Is there a complete gap above band 1 of a centred rectangular lattice with plane group c2mm?

An atom in the infinite continuum has H = −∇² + V with

V = −1.5 cos x cos y − 0.6 cos 2x.

The coordinates are the phases bᵢ·r of the conventional cell's reciprocal basis, so ∇² = ∂x² + 0.75∂y², with energies in units of ħ²b₁²/2m. Reciprocal vectors G = (h, j) have integer entries with h + j even, and |G|² = h² + 0.75j². Bound Δ = min E₂(k) − max E₁(k), over the whole Brillouin zone of the primitive cell.

Bounds are rounded outwards (lower ones down, upper ones up), and squared distances are rounded up. Percentages and bounds on Δ come from the printed numbers, unless marked “before rounding” or “by slope”.

Term by term, V ≥ v = −(1.5×1 + 0.6×1) = −2.1. Treated as separate oscillators (uncertified), the wells give Δ ≈ 1.5.

well at (in units of π) | per primitive cell | V | curvatures κ | quanta √(2κ) | lowest level
(0, 0) | 1 | −2.10 | 1.13, 3.90 | 1.50, 2.79 | 0.05

Symmetry and time reversal leave 1/4 of the zone, a quadrilateral with corners Γ = (0, 0), (0, 1), (7/8, 0) and (1/8, 1), where |k|² ≤ 49/64. Plane waves up to a cutoff give upper bounds. On the rest H(k) ≥ d(G) = (|G| − |k|max)² − 2.1. If every d exceeds 1.3, subtracting Σ V|G⟩⟨G|V/(d − 1.3) over them (Schur) gives a lower matrix, whose levels below 1.3 are lower bounds at every k. Where a coarse search puts the edges, the two matrices give:

G² up to | waves | least d | E₁ at (0, 1) | E₂ at (0, 1)
4 | 9 | (√7 − 0.875)² − 2.1 ≈ 1.0 | ≤ −0.101, no lower bound | ≤ 0.679, no lower bound
12 | 23 | (√15.75 − 0.875)² − 2.1 ≈ 7.5 | [−0.1763, −0.1749] | [0.5973, 0.5989]
27 | 47 | (√27.75 − 0.875)² − 2.1 ≈ 17.2 | [−0.175587, −0.175585] | [0.597989, 0.597992]

With 47 waves, the symmetry points and corners show that Δ ≤ 0.598 + 0.176 = 0.774:

k | levels for V = 0 | E₁ | E₂
Γ | 0, 7/4 (×4) | [−0.424, −0.423] | [1.226, 1.227]
(1/2, 1/2) | 7/16 (×2) | [−0.292, −0.291] | [0.606, 0.607]
(0, 1) | 3/4 (×2) | [−0.176, −0.175] | [0.597, 0.598]
(7/8, 0) | 0.77 (×3) | [−0.186, −0.185] | [0.611, 0.612]

In between, use that H(k) − |k|² is affine in k. Cut the domain into six cells and freeze the lowest state of each centre. Its energy is at least E₁ and convex in k, so the corners prove E₁ ≤ −0.037, as the worst cell keeps the better bound that the same test gave on a larger cell, from which it was cut:

corners | top Ritz value there | bound kept from a larger cell
Γ, (0, 1), (1/16, 1/2) | −0.317, 0.060, −0.314 | −0.037 on Γ, (0, 1), (1/8, 1)
Γ, (7/16, 0), (1/2, 1/2) | −0.352, −0.308, −0.152 | –
Γ, (1/2, 1/2), (1/16, 1/2) | −0.354, −0.150, −0.297 | –
(1/16, 1/2), (0, 1), (1/8, 1) | −0.197, −0.130, −0.137 | –
(1/16, 1/2), (1/2, 1/2), (1/8, 1) | −0.243, −0.224, −0.067 | –
(7/16, 0), (7/8, 0), (1/2, 1/2) | −0.264, −0.078, −0.216 | –

For E₂, cut the domain afresh, and in each cell add to the lower matrix a large multiple of the projector on the centre's lowest state. That has rank one, so the least eigenvalue μ is still at most E₂. For any point c, μ − |k − c|² is concave in k, so its least value at the corners bounds the whole cell. With rounded entries this gives E₂ ≥ 0.464:

corners | μ there | c | squared distance to c | least difference
Γ, (0, 1/2), (1/16, 1/2) | 1.191, 0.779, 0.769 | (1/16, 1/2) | 0.192, 0.004, 0 | 0.769
Γ, (1/2, 1/2), (1/16, 1/2) | 1.184, 0.494, 0.775 | (1/2, 1/2) | 0.438, 0, 0.192 | 0.494
Γ, (7/8, 0), (1/2, 1/2) | 1.203, 0.596, 0.519 | (0.64, 0.31) | 0.482, 0.128, 0.047 | 0.468
(0, 1/2), (0, 1), (1/16, 1/2) | 0.769, 0.475, 0.762 | (0, 1) | 0.188, 0, 0.192 | 0.475
(1/16, 1/2), (0, 1), (1/8, 1) | 0.669, 0.559, 0.571 | (0.01, 0.89) | 0.117, 0.010, 0.023 | 0.548
(1/16, 1/2), (1/2, 1/2), (1/8, 1) | 0.735, 0.601, 0.507 | (0.26, 0.82) | 0.116, 0.135, 0.043 | 0.464

Conversely, E₁ ≥ −0.1755862 at (0, 1) and E₂ ≤ 0.5979914 there too, so Δ ≤ 0.7735776. The slack is the distance to that, as a share of its size. Now bisect the worst cell repeatedly, each half keeping its parent's bound if that is better. Here the corner values and distances aren't rounded. For comparison, the last column uses only that √(E + 2.1) has slope at most 1 in k, with at least as many cells.

cells | max E₁ ≤ | min E₂ ≥ | Δ ≥ | slack | time | Δ ≥, by slope
2 + 2 | 0.123 | 0.136 | 0.013 | 98% | 8 ms | −2.638
6 + 6 | −0.037 | 0.465 | 0.502 | 35% | 32 ms | −1.526
24 + 24 | −0.160 | 0.575 | 0.735 | 5.0% | 0.1 s | −0.114
100 + 100 | −0.1755851 | 0.5979895 | 0.7735746 | 0.00039% | 0.6 s | 0.406

So 0.7735746 ≤ Δ ≤ 0.7735776, and the gap is complete. Before rounding, the cutoff's uncertainty in the two levels behind the upper bound makes up nearly all of this interval. Discarding the cells whose bounds rule them out puts the maximum within 0.0042 of (0, 1) and the minimum within 0.004 of (0, 1), up to symmetry. The oscillator estimate is about 1.9 times the gap.

The same proof at other depths gives:

V scaled by | max E₁ | min E₂ | Δ
0.25 | [0.620, 0.621] | [0.520, 0.522] | [−0.101, −0.098]
0.5 | [0.381, 0.382] | [0.577, 0.581] | [0.195, 0.200]
0.75 | [0.112, 0.113] | [0.611, 0.612] | [0.498, 0.500]
1 | [−0.1755862, −0.1755851] | [0.5979895, 0.5979914] | [0.7735746, 0.7735776]

The gap opens between 0.25 and 0.5 times this depth.